A moment bootstrap for the Hubbard model on the square lattice with diagonal bonds at n = 7/6

Spin-½ electrons move on an infinite two-dimensional lattice. The bond vectors, in the lattice basis, are of two types:
  α (sides): (1,0), (0,1), with t = 1
  β (diagonals): (1,1), (1,−1), with t = 0.5
Each site has eight bonds.

  H = −Σ_bonds t T_ij + Σ_sites U d_i,

with T_ij = Σ_σ (c†_iσ c_jσ + h.c.), n_i = n_i↑ + n_i↓ and d_i = n_i↑ n_i↓. Here U = 4. There are n = 7/6 electrons per site, and e is the ground-state energy per site. Which families of operators raise the lower bound on e most?

Bounds on e are rounded outwards (lower ones down, upper ones up). Gaps and percentages come from the rounded bounds.

For any operators O_a, the matrix ⟨O_a† O_b⟩ is positive semidefinite. The expectation values (moments) of a ground state averaged over the symmetries of H obey this. So the least energy of all symmetric moments that do, and that have the given density, is a lower bound, which a sum of squares certifies. Sites are named by position, so 10 is the site at (1,0). The equation of motion
  [c↑(11), H] = −0.5 [c↑(00) + c↑(02) + c↑(20) + c↑(22)] − [c↑(01) + c↑(10) + c↑(12) + c↑(21)] + 4 n↓(11) c↑(11)
suggests which O to try.

Positive density matrices on single bonds, kept throughout, give e ≥ −3.7219. At that optimum the amplitudes g = ⟨c†_i↑ c_j↑⟩ around a site have Σg² = 8 × 0.4121² ≈ 1.359, above Pauli's limit ⟨n↑⟩(1 − ⟨n↑⟩) = 0.583 × 0.417 ≈ 0.243. Operators are taken from windows: those of radius 0 to 3, counted in bonds, around the sites 00 01 10 11 hold 4, 16, 36 and 64 sites. Taking as O every c_i and c†_i in the largest window gives −0.8563. That optimum has Σg² = 4 × 0.180² + 4 × 0.028² ≈ 0.133. The site is empty, spin up, spin down or doubly occupied with probabilities 0.007, 0.4095, 0.4095 and 0.174, for which Cauchy–Schwarz allows 0.4095(√0.007 + √0.174)² ≈ 0.103, so no state has these moments. Adding b_iσ = (2n_i,−σ − 1)c_iσ gives −0.5761. With windows of radius 0, 1, 2 and 3 this bound is −0.8736, −0.6446, −0.5842 and −0.5761.

Upper bounds come from trial states. Uncorrelated sites, filled at random so as to minimize just the on-site terms, have energy 2/3. A Hartree–Fock state in a quadrupled cell (local spins up to 0.31, hardly any net spin) gives e ≤ −0.2354. Separate strips holding 3/4 of the bonds, in matrix-product states of bond dimension 120, give e ≤ −0.2241. A gap is the distance from a lower bound to −0.2354, relative to the energy 2/3 + 0.2354 ≈ 0.9021 gained over the uncorrelated sites.

Each round now tries every remaining family and keeps the best. One-site operators fill the window of radius 1, and the others that of radius 0, which has 6 bonds. Here a pair i, j is a bond; a triple i, j, k is any three connected sites; ñ_i = n_i − 1; S is the spin. Adjoints and all spin components are included. The 4-site ρ is the density matrix of the sites 00 01 10 11. A ground state also has ⟨[H, O]⟩ = 0, which is tried for number-conserving O of low degree whose equation needs no new moments. Each entry is the rise of the rounded lower bound, in percent of the distance 0.3407 from −0.5761 to the upper bound, and 0 stands for anything under 0.05.
family | new moments at first | round 1 | round 2 | round 3 | round 4 | round 5 | round 6
{n_i, n_i², S_i, c†_i c_j} | 63 | 0 | 0 | 0.2 | 0 | 0 | 0
{c_i c_i, c_i c_j} | 24 | 0 | 0 | 0 | 0 | 0 | 0
ñ_i c_j | 147 | 2.0 | 0.4 | 0.6 | 0.4 | 0.5 | 0.8
S_i c_j | 149 | 12.3 | kept | kept | kept | kept | kept
c†_i c_j c_j | 151 | 0.1 | 0.4 | 0.4 | 0.5 | 0.8 | kept
S_i S_j | 4 | 0 | 0 | 0 | 0 | 0 | 0
S_i b_j | 149 | 2.4 | 2.8 | kept | kept | kept | kept
c†_i c_j c_k | 389 | 0 | 0.5 | 0.9 | 0.7 | kept | kept
ñ_i ñ_j c_k | 217 | 0 | 0 | 0 | 0.1 | 0.1 | 0.1
4-site ρ | 157 | 2.5 | 0.6 | 1.0 | kept | kept | kept
⟨[H, O]⟩ = 0 | 0 | no equations | no equations | no equations | no equations | 0 | 0.1
Once S_i c_j is in, the gain from c†_i c_j c_k grows from 0% to 0.5%. Most of what 4-site ρ offered in round 1 is also supplied by S_i c_j. Most of what ñ_i c_j offered in round 1 is also supplied by S_i c_j.

In the ladder each row adds to those above it. The last columns are some uncertified means at one optimum. Sums and limits use their unrounded values.
added | moments | largest matrix | seconds for this solve alone | lower bound | gap | d_i | T_ij on α | T_ij on β | S_i·S_j on α | S_i·S_j on β | Σg² | its Cauchy–Schwarz limit
bonds only | 18 | 4 | <0.1 | −3.7219 | 386% | 0.306 | 1.649 | 1.649 | −0.291 | −0.291 | 1.359 | 0.238
c_i | 51 | 64 | 0.1 | −0.8563 | 69% | 0.174 | 0.719 | 0.113 | −0.489 | −0.183 | 0.133 | 0.103
b_i | 117 | 128 | 0.6 | −0.5761 | 38% | 0.200 | 0.614 | 0.148 | −0.333 | −0.171 | 0.100 | 0.152
S_i c_j | 266 | 140 | 1 | −0.5342 | 33% | 0.210 | 0.621 | 0.131 | −0.064 | 0.019 | 0.101 | 0.166
S_i b_j | 413 | 152 | 2 | −0.5247 | 32% | 0.212 | 0.621 | 0.129 | −0.088 | 0.012 | 0.101 | 0.168
4-site ρ | 543 | 152 | 2 | −0.5213 | 32% | 0.214 | 0.628 | 0.121 | −0.085 | 0.006 | 0.102 | 0.171
c†_i c_j c_k | 900 | 176 | 5 | −0.5188 | 31% | 0.214 | 0.624 | 0.126 | −0.076 | 0.007 | 0.101 | 0.171
c†_i c_j c_j | 1037 | 188 | 6 | −0.5161 | 31% | 0.214 | 0.623 | 0.126 | −0.072 | 0.006 | 0.101 | 0.171
ñ_i c_j | 1174 | 200 | 6 | −0.5133 | 31% | 0.214 | 0.622 | 0.126 | −0.071 | 0.005 | 0.101 | 0.171
all the others at once | 1428 | 212 | 11 | −0.5129 | 31% | 0.214 | 0.622 | 0.126 | −0.071 | 0.004 | 0.101 | 0.171
A spin with eight neighbours has Σ_j S_i·S_j ≥ −2.5. In the row 'b_i', a site holds a spin with probability 0.767, which allows −1.918, yet the sum is −2.015. The later rows respect this to 0.01.

From the bound −0.5133 after round 6, leaving out c_i costs 0.2703; b_i costs 0.1142; S_i c_j costs 0.0267; S_i b_j costs 0.0056; c†_i c_j c_k costs 0.0042; c†_i c_j c_j costs 0.0038; ñ_i c_j costs 0.0028; 4-site ρ costs 0.0022.

The gap 0.2775 of the best bound splits among the terms of H by the difference of their uncertified means:
term | coefficient per site | mean in the bound | in the best trial state | part of the gap
d_i | 4 | 0.214 | 0.243 | 0.116
T_ij on α bonds | −2 | 0.622 | 0.513 | 0.218
T_ij on β bonds | −1 | 0.126 | 0.182 | −0.056

Result: −0.5129 ≤ e ≤ −0.2354, a gap of 31%.